Ground state of 13 particles with the Coulomb repulsion 1/r on a cone

13 identical classical particles lie on the cone z = 2ρ, ρ ≤ 1 (ρ is the distance from the z axis). Each of the 78 pairs adds v = 1/r, with r the straight-line distance. Enclose the lowest energy E₀ over all configurations.

Bounds, including the cost of any other n, are rounded outwards (lower ones down, upper ones up). Gaps come from the printed bounds.

The tangent in r² at r = 1.84 gives v ≥ 0.81521 − 0.080264r² (rounded outwards). All points lie in a ball of squared radius 1.5625, so Σ_pairs r² ≤ 264.0625, and E₀ ≥ 42.3. A regular 13-gon at ρ = 1 has the distances 0.479, 0.929, 1.326, 1.646, 1.87, 1.985. Unrounded, they give v = 2.089, 1.076, 0.7540, 0.6075, 0.5348, 0.5037, so E₀ ≤ 72.4.

The best of 600 numerical descents (point group Cs), with its particles grouped by place on the meridian, and with distances and energies from the unrounded positions:
particles | ρ | z | azimuths φ (°) | nearest r | Σv within
1 | 0 | 0 | – | 0.599 | 0
1 | 0.268 | 0.536 | 301 | 0.599 | 0
2 | 0.494 | 0.989 | 55 187 | 0.794 | 1.10936
9 | 1 | 2 | 0 40 81 121 161 202 242 281 321 | 0.67 to 0.69 | 29.92736
Pairs between rows add 1.66834 (1 with 2), 1.80893 (1 with 3), 4.02492 (1 with 4), 2.51904 (2 with 3), 5.04967 (2 with 4), 12.42192 (3 with 4). The total, verified and rounded up, gives E₀ ≤ 58.5296.

Let K(x, x′) = Σ_m K_m(s, s′) cos m(φ − φ′), s being the place on the meridian. If each K_m is a positive semidefinite form in a few functions of s, then Σ_ij K, with i = j included, is a sum of squares. Subtracting it and sharing the one-body terms among the pairs gives E₀ ≥ 78 min [v − 2K(x, x′) + W(x) + W(x′)] with W = −K(x, x)/12. With functions adapted to the trial configuration above, a semidefinite program picks K at sampled positions, and the minimum is then bounded rigorously on small cells that cover all positions. Its dual, the relaxed optimum, is a pair distribution that no configuration need have. The table gives its (uncertified) particle count and mean z in zones cut midway between the rows above. Gaps are relative to 13a|v′(a)| = 19.0, with a = 0.686 the median nearest distance.
functions for m = 0, 1, … | relaxed optimum | lower bound | gap | seconds
4 1 1 | 1.73 at ≈0, 0.31 at 0.72, 1.48 at 0.9, 9.48 at 2 | 52.15 | 34% | 6.3
5 3 2 1 | 1.34 at ≈0, 0.84 at 0.71, 1.16 at 0.84, 9.66 at 1.99 | 56.36 | 11% | 5.5
7 5 3 2 1 1 1 | 1.09 at ≈0, 1.15 at 0.6, 1.91 at 1.06, 8.85 at 2 | 58.311 | 1.2% | 7.6
9 7 6 4 4 3 2 1 1 | 1 at ≈0, 1.01 at 0.53, 2.1 at 1.01, 8.89 at 2 | 58.5112 | 0.097% | 10
12 10 9 8 6 5 5 4 3 2 1 1 1 | 1 at ≈0, 1 at 0.53, 2.08 at 1, 8.92 at 2 | 58.5142 | 0.081% | 12

A harmonic costs nothing on a thin ring where its own sum vanishes. On the trial's largest row, the unrounded angles give Σ_ij cos m(φ − φ′) = 0.01, 0.002, 0.0005, 9×10⁻⁶, 2×10⁻⁵, 0.003, 0.02, 0.35, 80.07, 0.5, 0.08, 0.005 for m = 1 to 12. Most of the best kernel's gap of 0.0154 is lost in passing from sampled positions to whole cells.

The number n of particles with z < 1.5 is 4 in the trial and 4.08 in the best kernel's relaxed optimum. Once n is fixed, pairs with two, one or no particles there can have separate minima. For n = 4 a new kernel gives 6 × 0.7049639 + 36 × 0.7538705 + 36 × 0.7543402 ≥ 58.5253. One more kernel is made for n = 0 to 3 together and one for n = 5 to 13 together (29 s in all), and each n takes the best bound from any kernel, the earlier ones included:
n | E, at least
0 to 1 | 59.9820
2 | 59.6791
3 | 59.0767
4 | 58.5253
5 | 58.7901
6 | 59.4208
7 to 13 | 60.1017
Every ground state thus has n = 4, and any other n costs at least 0.26 more. In all, 58.5253 ≤ E₀ ≤ 58.5296, a gap of 0.023% against the tangent's 85%.